He₂³⁺ at a bond length of 8, lowest πg state: finding a lower bound with a short, complete proof

An electron moves around two fixed nuclei on the z axis: A, of charge 2, at z = −4, and B, of charge 2, at z = 4. Its distances are a from A and b from B. E is the lowest level with angular momentum 1 about the z axis that is odd in z. In atomic units, without the constant Coulomb energy between A and B,
  H = −∇²/2 + V, with V = −2/a − 2/b.
A large variational calculation gives a computed E, which guides the searches but is not used in the proofs. The task is to prove a lower bound without a basis set, and to find an upper bound.

The configurations are |a − b| ≤ 8 ≤ a + b. Let c = (a² + b² − 64)/(2ab), the cosine of the angle between the directions to A and B. Also z = (a² − b²)/16. The lowest state is unique and has no nodes beyond those that its symmetry forces, so it is χ times a function of a and b that is symmetric in a and b, where χ = (x + iy)z. As ∇²χ = 0, ∇²(χf) = χΔf, where Δf = ∇²f + 2∇χ·∇f/χ. Then
  |∇a|² = 1, |∇b|² = 1, ∇a·∇b = c, Δa = 8/(az) + 6/a, Δb = 6/b − 8/(bz).

The local energy of φ = χ exp(−S) is
  W = Hφ/φ = V + ΔS/2 − |∇S|²/2.
For any state ψ of this form, integration by parts gives ⟨ψ|H − W|ψ⟩ = ∫|∇ψ − ψ∇φ/φ|²/2 ≥ 0, so E ≥ inf W (Barta's inequality). Here S must be finite inside the region. It may have cusps, but no kink across a surface, which would add a delta function to W. To be checked by hand, the proof must be short, so allow at most 25 terms in the numerator of W minus a constant, as one fraction in a and b. Limits are for ε → 0⁺. Proved bounds are rounded outwards, the window comes from the printed bounds, and its percentage is rounded up.

A beam search adds simple terms to S one at a time, within that limit, with constants sized from the variational calculation. At each step it keeps up to three forms of S, judged by their gap to the computed E and the length of the numerator, and in all it tries only a few. The steps below retrace the winning form, and show in hindsight that all but the last fall short of the final bound. Each new term is compared with others that are picked afterwards, from those that do clearly worse, or from the best few of those that are too long for the search.

Start with S = α(a + b), for which
  W = 4α/(az) − 4α/(bz) + (3α − 2)/a + (3α − 2)/b − α² − α²c.
A search over simple configurations finds a few that bound inf W from above.
  At a = 8 + ε, b = ε (at B), εW tends to C₁ = 2α − 2, which must not be negative.
  At a = 1/ε + 4, b = 1/ε + 4 (far away, in the midplane), W tends to W₁ = −2α².
So inf W ≤ W₁ + 2C₁ = −2α² + 4α − 4 = −2 − 2(α − 1)². Whatever the coefficients, that is at most −2.

Some candidates for a term βf, with all the coefficients optimized (computed):
  f | terms in the numerator | best β | inf W
  ln(a + b) | 15 | 0.93 | −1.59
  ab/(a + b) | 22 | 0.89 | −0.83
  (a − b)⁴ | 34 | −0.00026 | −0.90
The winning form has f = ab/(a + b), for which Δf = −2(64 − 3a² + 3ab − 3b²)/(ab(a + b)), so that S = α(a + b) + βab/(a + b).
A search over simple configurations finds a few that bound inf W from above.
  At a = 6.5, b = 1.5 (between A and B, on the side of B), W is W₁ = −25β²/128 + 64α/39 + 161β/312 − 64/39.
  At a = 10, b = 2 (on the axis, on the side of B), W is W₂ = −2α² − 13αβ/9 − 169β²/648 + 23α/15 + 47β/60 − 6/5.
So inf W ≤ W₁/3 + 2W₂/3 = −4α²/3 − 26αβ/27 − 7433β²/31104 + 102α/65 + 361β/520 − 788/585, which is concave. Whatever the coefficients, that is at most −0.822.

Some candidates for a term γf, with all the coefficients optimized (computed):
  f | terms in the numerator | best γ | inf W
  1/(a + b) | 26 | −12 | −0.809
  ln(a + b) | 25 | 2.8 | −0.811
The winning form has f = ln(a + b), for which Δf = −(64 − 5a² − 10ab − 5b²)/(ab(a + b)²), so that S = α(a + b) + βab/(a + b) + γ ln(a + b).
The optimum has α ≈ −0.0126, β ≈ 1.06 and γ ≈ 2.78. To leave room to round the coefficients, aim for E ≥ −0.82.

Round the coefficients to fractions one at a time, optimizing the rest again. Repeat with larger denominators, and keep the shortest proof found. With S = ab/(a + b) + 27 ln(a + b)/10,
  ∂S/∂a = 27/(10(a + b)) + b/(a + b) − ab/(a + b)² = (27a + 27b + 10b²)/(10(a + b)²)
  ∂S/∂b = 27/(10(a + b)) + a/(a + b) − ab/(a + b)² = (27a + 27b + 10a²)/(10(a + b)²)
  ΔS = −(1728 + 1280a + 1280b − 135a² − 270ab − 135b² − 60a³ − 60b³)/(10ab(a + b)²)
Multiply W + 0.82 by D = 200ab(a + b)⁴, which is positive, one part at a time:
  D(V + 0.82) = −400a⁵ − 2000a⁴b − 4000a³b² − 4000a²b³ − 2000ab⁴ − 400b⁵ + 164a⁵b + 656a⁴b² + 984a³b³ + 656a²b⁴ + 164ab⁵
  DΔS/2 = −17280a² − 34560ab − 17280b² − 12800a³ − 38400a²b − 38400ab² − 12800b³ + 1350a⁴ + 5400a³b + 8100a²b² + 5400ab³ + 1350b⁴ + 600a⁵ + 1200a⁴b + 600a³b² + 600a²b³ + 1200ab⁴ + 600b⁵
  D|∇S|²/2 = ab(27a + 27b + 10b²)² − (27a + 27b + 10a²)(27a + 27b + 10b²)(64 − a² − b²) + ab(27a + 27b + 10a²)²
    = −46656a² − 93312ab − 46656b² − 17280a³ − 17280a²b − 17280ab² − 17280b³ + 729a⁴ + 2916a³b − 2026a²b² + 2916ab³ + 729b⁴ + 270a⁵ + 810a⁴b + 1080a³b² + 1080a²b³ + 810ab⁴ + 270b⁵ + 100a⁵b + 100a⁴b² + 100a²b⁴ + 100ab⁵
  N = D(W + 0.82) = 29376a² + 58752ab + 29376b² + 4480a³ − 21120a²b − 21120ab² + 4480b³ + 621a⁴ + 2484a³b + 10126a²b² + 2484ab³ + 621b⁴ − 70a⁵ − 1610a⁴b − 4480a³b² − 4480a²b³ − 1610ab⁴ − 70b⁵ + 64a⁵b + 556a⁴b² + 984a³b³ + 556a²b⁴ + 64ab⁵
Using the symmetry, put a = 4 + 4v + w/2 and b = 4 − 4v + w/2, with 0 ≤ v ≤ 1 and w ≥ 0. Then
  4N = 1703936 + 2838528w − 10223616v² + 1941760w² − 13631488v²w + 551808w³ + 26214400v⁴ − 3528704v²w² + 75924w⁴ + 4915200v⁴w − 357632v²w³ + 5132w⁵ + 307200v⁴w² − 13696v²w⁴ + 139w⁶
    Its terms come closest to cancelling near v² = 1, w = 2.9, so try simple squares, including some that are small there, and choose among them by linear programming:
    = 200(5285 + 2600w + 204w²)(w − 3v²)² + 1703936(3 + 2w − 9v²)²/9 + 4(5335 + 1266w)(w² − 8v²)² + 16w(1 − v²)(35165 + 7954w + 5556v² + 1988w² + 3750v²w + 856w³) + 11920w/3 + 1720w²/9 + 216v⁴ + 88w⁴ + 68w⁵ + 139w⁶
In the final forms, every term is a product of squares and of factors that are nonnegative in the allowed ranges, so W ≥ −0.82 everywhere, and E ≥ −0.82.

For an upper bound, try ψ = χP exp(−S), with S = α(a + b) and P a polynomial. With the parameters optimized (computed), a constant polynomial gives −0.6839.
For one more term in it, eight candidates are tried. The best, and a few of those that do clearly worse, would give:
  (a − b)⁴: −0.7401
  a² + b²: −0.7213
  (a − b)²: −0.7383
Keep (a − b)⁴.

Take S = 5(a + b)/8 and P = 1074 + (a − b)⁴. By the variational principle E ≤ ⟨WP² + |∇P|²/2⟩/⟨P²⟩, where ⟨X⟩ is the mean of X with weight |χ|² exp(−2S). Here
  W = V + ΔS/2 − |∇S|²/2 = 5/(2az) − 5/(2bz) − 1/(8a) − 1/(8b) − 25(1 + c)/64
  P² = 1153476 + 2148a⁴ − 8592a³b + 12888a²b² − 8592ab³ + 2148b⁴ + a⁸ − 8a⁷b + 28a⁶b² − 56a⁵b³ + 70a⁴b⁴ − 56a³b⁵ + 28a²b⁶ − 8ab⁷ + b⁸
  |∇P|²/2 = 8(8 + a − b)(8 − a + b)(a − b)⁶/(ab)
Put a = 4(λ + μ) and b = 4(λ − μ). The volume element times |χ|² is proportional to λ²μ²(1 − μ²)(λ² − 1)(λ² − μ²), with μ from −1 to 1 and λ from 1 to ∞. Every integrand is then a polynomial times exp(−kλ), and the integrals Aₙ of λⁿ exp(−kλ) obey Aₙ = A₀ + nAₙ₋₁/k.
With the exact means, ⟨P²⟩ ≈ 4168340 and ⟨WP² + |∇P|²/2⟩ ≈ −3082050, which proves E ≤ −0.7393.

Together, −0.82 ≤ E ≤ −0.7393, a window of 0.0807. The continuum for this symmetry starts at 0, so the state is bound, and the window is at most 11% of its binding energy.